Weighted clusters for the spin-1/2 Heisenberg model on a partly bond-decorated CdSO₄ net, J = (1, 1)

Spins 1/2 sit on the infinite CdSO₄ net with an extra site on each bond of one kind. Its 3D cell has four sites (A1, A2, B1, B2), and A1(1,0,0) is A1 shifted by (1,0,0) cells. Each cell's six bonds form two symmetry classes:
class 1, J₁ = 1: A1–A1(1,0,0), A2–A2(0,1,0) (original bonds, making chains)
class 2, J₂ = 1: A1–B1, A1–B2, A2–B1, A2–B2(0,0,−1) (making chains)
H = Σ J Sᵢ·Sⱼ counts each bond once, with ħ = 1. Bound the ground-state energy per site, e.

Bounds are rounded outwards (lower ones down, upper ones up). Unless stated otherwise, gaps and percentages come from the printed numbers.

Let c₁, c₂ be the means of ⟨S·S⟩ over each class. Then e = 0.5 c₁ + c₂. Adding angular momenta shows c₁ + 2c₂ ≥ −5/4 on a three-arm star (A1, B1, B2, A1(1,0,0)). Multiplying by 0.5 gives e ≥ −0.6250.

Any state bounds e from above. These repeat a unit along the given cell vectors, perhaps with commuting or disjoint gates on top, so that interval arithmetic can evaluate them on the infinite lattice.
optimized unit | repeated by | e ≤
eight unentangled spins | (1,1,0) (1,−1,0) (0,0,1) | −0.375 + 10⁻⁶
eight spins with 12 commuting gates exp(−iθSᶻSᶻ), one a bond, in local axes | (1,1,0) (1,−1,0) (0,0,1) | −0.5083
one 16-site cluster | (1,1,0) (1,−1,1) (1,−1,−1) | −0.4827
one 16-site cluster joined by four 4-site gates | (2,0,0) (1,1,1) (0,2,0) | −0.5212

For Anderson's cluster bound, spread one cell's total couplings, 2 for c₁ and 4 for c₂, over the matching terms in a cluster, to make an operator W. Averaged over its symmetry copies, ⟨W⟩ = 4e in the ground state, so e ≥ λ/4 for its lowest eigenvalue λ. The weights can be tuned, and other terms added with weights that cancel over equivalent places, since neither changes that average. These are six of 50 clusters tried with tuned weights, each the best trade-off of bound and simplicity in its size range, except V, picked as a weaker contrast:
I, B1 with its two neighbours and three further sites: B1, A1, A2, B2(0,0,−1), A2(0,1,0), A2(0,−1,0)
II, a class-2 bond with its four neighbours and two further sites: A1, B1, A2, B2, A2(0,0,1), B2(0,0,−1), A1(1,0,0), A1(−1,0,0)
III, B1 with its two neighbours and eight further sites: B1, A1, A2, B2, B2(0,0,−1), A1(0,0,−1), A2(0,0,1), A1(1,0,0), A1(−1,0,0), A2(0,1,0), A2(0,−1,0)
IV, A1 with its four neighbours and eight further sites: A1, B1, B2, A1(1,0,0), A1(−1,0,0), A2, A2(0,0,1), A1(2,0,0), A1(−2,0,0), B1(1,0,0), B1(−1,0,0), B2(1,0,0), B2(−1,0,0)
V, B1 with its two neighbours and ten further sites: B1, A1, A2, B2, B2(0,0,−1), A1(1,0,0), A1(−1,0,0), A2(0,1,0), A2(0,−1,0), B1(1,0,0), B1(−1,0,0), B1(0,1,0), B1(0,−1,0)
VI, A1 with its four neighbours and ten further sites: A1, B1, B2, A1(1,0,0), A1(−1,0,0), A2, A2(0,0,1), A1(2,0,0), A1(−2,0,0), B1(0,0,1), B2(0,0,−1), B1(1,0,0), B1(−1,0,0), B2(1,0,0), B2(−1,0,0)

The table has certified lower bounds on e, with the number of free weights in brackets. The gap is from a row's best bound to the best trial state's energy, relative to that energy's magnitude, 0.5212.
cluster | sites | bonds by class | equal weights | tuned weights | added pair terms | added four-site terms | gap | seconds
I | 6 | 2+3 | −0.6362 | −0.5837 (2) | −0.5812 (3) | −0.5812 (6) | 12% | 0.1
II | 8 | 2+5 | −0.6507 | −0.5757 (4) | −0.5680 (10) | −0.5679 (44) | 9.0% | 0.4
III | 11 | 4+6 | −0.6240 | −0.5638 (2) | −0.5561 (6) | −0.5555 (34) | 6.6% | 0.9
IV | 13 | 4+8 | −0.5955 | −0.5583 (3) | −0.5517 (8) | −0.5513 (56) | 5.8% | 7
V | 13 | 4+8 | −0.6684 | −0.5652 (2) | −0.5570 (4) | −0.5568 (7) | 6.8% | 2
VI | 15 | 4+10 | −0.5963 | −0.5566 (4) | −0.5466 (11) | not run | 4.9% | 13
On VI, tuned weights close 53% of the gap from −0.5963 and added pair terms 13%. The 11 sites of III beat the 13 of V by 0.0013.

Number the sites of IV from 1 to 13. Each row's terms share its weight evenly.
for | terms | equal weight | mean in a ground state of that W | tuned weight
c₁ | 1–4, 1–5 | 1 | −0.261 | 1.7
c₁ | 4–8, 5–9 | 1 | −0.396 | 0.3
c₂ | 1–2, 1–3 | 1 | −0.294 | 2.2
c₂ | 2–6, 3–7 | 1 | −0.640 | 0.5
c₂ | 4–10, 4–12, 5–11, 5–13 | 2 | −0.396 | 1.3
Equal weights let c₂ be −0.640 on 2–6 but −0.294 on the equivalent 1–2. Tuning gives these two terms the weights 0.25 and 1.1, and both means become −0.425 in a mixture of the tuned W's lowest states. For total Sᶻ = 1/2, 3/2, 5/2, 7/2, 9/2, W's lowest levels are −2.2335, −2.2335, −2.2335, −1.9311, −1.5043, and no other sector goes below the least of them. With these rounded weights, interval Cholesky factorization proves W ≥ −2.2336, so e ≥ −0.5584. The table's −0.5583 comes from a separate certificate, with the weights tuned to seven decimals.

That optimum still tells apart operators that the lattice makes equivalent. Added terms equalize the sets (a) and (b) in turn, each the best of up to four tried, using three of the five further free weights.
set | added terms | mean just before its turn | weight
(a) | S·S on 1–10, 1–11, 1–12, 1–13 | 0.174 | −0.3
(a) | S·S on 2–4, 2–5, 3–4, 3–5 | 0.188 | −0.1
(a) | S·S on 8–10, 8–12, 9–11, 9–13 | 0.237 | 0.4
(b) | S·S on 2–3 | 0.227 | −0.44
(b) | S·S on 10–12, 11–13 | 0.250 | 0.44
The five earlier weights are now 1.42, 0.58, 1.83, 0.56, 1.61. With this rounding, W ≥ −2.2073, so e ≥ −0.5519, a gain of 0.0065. With unrounded weights, the two steps bring 70% and 30% of the gain. The table's −0.5517 comes from a separate certificate, with all eight free weights tuned to seven decimals.

The best lower bound is the table's entry for VI with added pair terms, whose certificate isn't printed. So −0.5466 ≤ e ≤ −0.5212, which is 0.1462 to 0.1716 below the unentangled state's −0.375. Quantum Monte Carlo on 1024 sites at temperature 1/40 gives an uncertified −0.5256 ± 0.0001, 83% of the way from the lower bound to the upper.
uncertified mean | optimum of cluster VI | best trial state | difference × coefficient in e
c₁ | −0.2759 | −0.2703 | 0.0028
c₂ | −0.4086 | −0.3861 | 0.0225
The last column adds up to 0.0253, which differs from cluster VI's gap of 0.0254 owing to rounding.

Retuning cluster IV, without added terms, at other values of J₂ gives these bounds, beside its uncertified means:
J₂ | e ≥ | c₁ | c₂
0.25 | −0.2808 | −0.43 | −0.27
0.5 | −0.3598 | −0.37 | −0.35
0.75 | −0.4547 | −0.31 | −0.40
1.25 | −0.6665 | −0.24 | −0.44
1.5 | −0.7773 | −0.21 | −0.45
2 | −1.0032 | −0.18 | −0.46
Used as a trial state at another J₂, the original ground state has energy e + (c₂)(J₂ − 1), which can't be below that row's bound. Since e ≤ −0.5212, J₂ = 2 gives c₂ ≥ (−1.0032 + 0.5212)/1 ≥ −0.482 and J₂ = 0.5 gives c₂ ≤ (−0.3598 + 0.5212)/(−0.5) ≤ −0.322.